Anticommutators of three-fermion operators for the Hubbard model on an infinite decorated chain of four sites per cell

The number of electrons is free. h is the hopping below for each spin, plus U(n↑ − ½)(n↓ − ½) on each site of one cell. H is the sum of h over all shifts of the site numbers by multiples of 4. Enclose the ground-state energy per cell, e₀, for
  (a) the hopping (−c₁†c₂ − c₁†c₃ − 3c₁†c₅ − 3c₂†c₃ − c₂†c₄ − 2c₃†c₅ − 3c₃†c₈ − 3c₄†c₅ + h.c.), with U = 16, 16, 8, 8 site by site
  (b) the hopping (−4c₁†c₂ − c₁†c₃ − c₁†c₅ − 4c₂†c₃ − 4c₂†c₄ − c₃†c₅ − c₃†c₈ − 4c₄†c₅ + h.c.), with U = 32
  (c) the hopping (−2c₁†c₂ − 2c₁†c₃ − 2c₁†c₅ − 3c₂†c₃ − 4c₂†c₄ − 2c₃†c₅ − 4c₃†c₈ − 4c₄†c₅ + h.c.), with U = 8
  (d) the hopping (−3c₁†c₂ − c₁†c₃ − c₁†c₅ − 3c₂†c₃ − 2c₂†c₄ − 3c₃†c₅ − 2c₃†c₈ − 3c₄†c₅ + h.c.), with U = 8

Bounds are rounded outwards (lower ones down, upper ones up). Percentages come from the rounded numbers as printed.

(a) For the annihilator χ of one site and spin, let ζ = 2n − 1 for the opposite spin there. Let η be (U/8)ζχ plus each neighbour's annihilator times a share of that bond's hopping. Then η†η + ηη† is the number r², the sum of the squared coefficients. With A = rχ + η and B = rχ − η, A†A + BB† = 2r(r + K), where K is the site's shares of the bonds plus half its interaction. So K ≥ −r. Take, for one translate of each site,
  at c₅, η = 2ζc₅ − (3/2)c₁ − c₃ − 2c₄ − (1/2)c₆ − (1/2)c₇ − (3/2)c₉, r² = 4 + 9/4 + 1 + 4 + 1/4 + 1/4 + 9/4 = 14
  at c₂, η = 2ζc₂ − (1/2)c₁ − (3/2)c₃ − (1/2)c₄, r² = 4 + 1/4 + 9/4 + 1/4 = 27/4
  at c₃, η = ζc₃ − (1/2)c₁ − (3/2)c₂ − c₅ − (3/2)c₈, r² = 1 + 1/4 + 9/4 + 1 + 9/4 = 27/4
  at c₈, η = ζc₈ − (3/2)c₃ − (1/2)c₆ − c₉, r² = 1 + 9/4 + 1/4 + 1 = 9/2
Each bond's two shares add up to its hopping, so H is the sum of the K over sites and spins, and e₀ ≥ −2(√14 + 3√3/2 + 3√3/2 + 3√2/2) = −3√2 − 6√3 − 2√14 ≥ −22.1183.

For an upper bound, use a product of dimers, between which hopping has mean 0. A dimer with hopping t and repulsions U and U′ has the ground-state energy −√(4t² + (U + U′)²/16), and a lone electron has −U/4. Take the dimers 2–3 and 4–5 in every cell. Then e₀ ≤ −√(36 + 36) − √(36 + 36) = −12√2 ≤ −16.9705.

Hence −22.1183 ≤ e₀ ≤ −16.9705, a gap of 104% of the trial energy's depth below the level of separate atoms (at −12).

(b) Take, for one translate of each site,
  at c₅, η = 4ζc₅ − (1/2)c₁ − (1/2)c₃ − 2c₄ − 2c₆ − (1/2)c₇ − (1/2)c₉, r² = 16 + 1/4 + 1/4 + 4 + 4 + 1/4 + 1/4 = 25
  at c₂, η = 4ζc₂ − 2c₁ − 2c₃ − 2c₄, r² = 16 + 4 + 4 + 4 = 28
  at c₃, η = 4ζc₃ − (1/2)c₁ − 2c₂ − (1/2)c₅ − (1/2)c₈, r² = 16 + 1/4 + 4 + 1/4 + 1/4 = 83/4
  at c₈, η = 4ζc₈ − (1/2)c₃ − 2c₆ − 2c₉, r² = 16 + 1/4 + 4 + 4 = 97/4
So e₀ ≥ −2(5 + 2√7 + √83/2 + √97/2) = −10 − 4√7 − √83 − √97 ≥ −39.5423.

Take the dimers 2–3 and 4–5 in every cell. Then e₀ ≤ −√(64 + 256) − √(64 + 256) = −16√5 ≤ −35.7770.

Hence −39.5423 ≤ e₀ ≤ −35.7770, a gap of 100% of the trial energy's depth below the level of separate atoms (at −32).

(c) Take, for one translate of each site,
  at c₅, η = ζc₅ − c₁ − c₃ − (3/2)c₄ − c₆ − c₇ − c₉, r² = 1 + 1 + 1 + 9/4 + 1 + 1 + 1 = 33/4
  at c₂, η = ζc₂ − c₁ − (3/2)c₃ − (3/2)c₄, r² = 1 + 1 + 9/4 + 9/4 = 13/2
  at c₃, η = ζc₃ − c₁ − (3/2)c₂ − c₅ − (3/2)c₈, r² = 1 + 1 + 9/4 + 1 + 9/4 = 15/2
  at c₈, η = ζc₈ − (5/2)c₃ − (5/2)c₆ − (5/2)c₉, r² = 1 + 25/4 + 25/4 + 25/4 = 79/4
So e₀ ≥ −2(√33/2 + √26/2 + √30/2 + √79/2) = −√26 − √30 − √33 − √79 ≥ −25.2091.

Take the dimers 2–3 and 4–5 in every cell. Then e₀ ≤ −√(36 + 16) − √(64 + 16) = −4√5 − 2√13 ≤ −16.1553.

Hence −25.2091 ≤ e₀ ≤ −16.1553, a gap of 111% of the trial energy's depth below the level of separate atoms (at −8).

(d) Take, for one translate of each site,
  at c₅, η = ζc₅ − (1/2)c₁ − (3/2)c₃ − 2c₄ − (3/2)c₆ − (1/2)c₇ − (1/2)c₉, r² = 1 + 1/4 + 9/4 + 4 + 9/4 + 1/4 + 1/4 = 41/4
  at c₂, η = ζc₂ − (3/2)c₁ − (3/2)c₃ − c₄, r² = 1 + 9/4 + 9/4 + 1 = 13/2
  at c₃, η = ζc₃ − (1/2)c₁ − (3/2)c₂ − (3/2)c₅ − c₈, r² = 1 + 1/4 + 9/4 + 9/4 + 1 = 27/4
  at c₈, η = ζc₈ − c₃ − c₆ − c₉, r² = 1 + 1 + 1 + 1 = 4
So e₀ ≥ −2(√41/2 + √26/2 + 3√3/2 + 2) = −4 − 3√3 − √26 − √41 ≥ −20.6983.

Take the dimers 2–3 and 4–5 in every cell. Then e₀ ≤ −√(36 + 16) − √(36 + 16) = −4√13 ≤ −14.4222.

Hence −20.6983 ≤ e₀ ≤ −14.4222, a gap of 98% of the trial energy's depth below the level of separate atoms (at −8).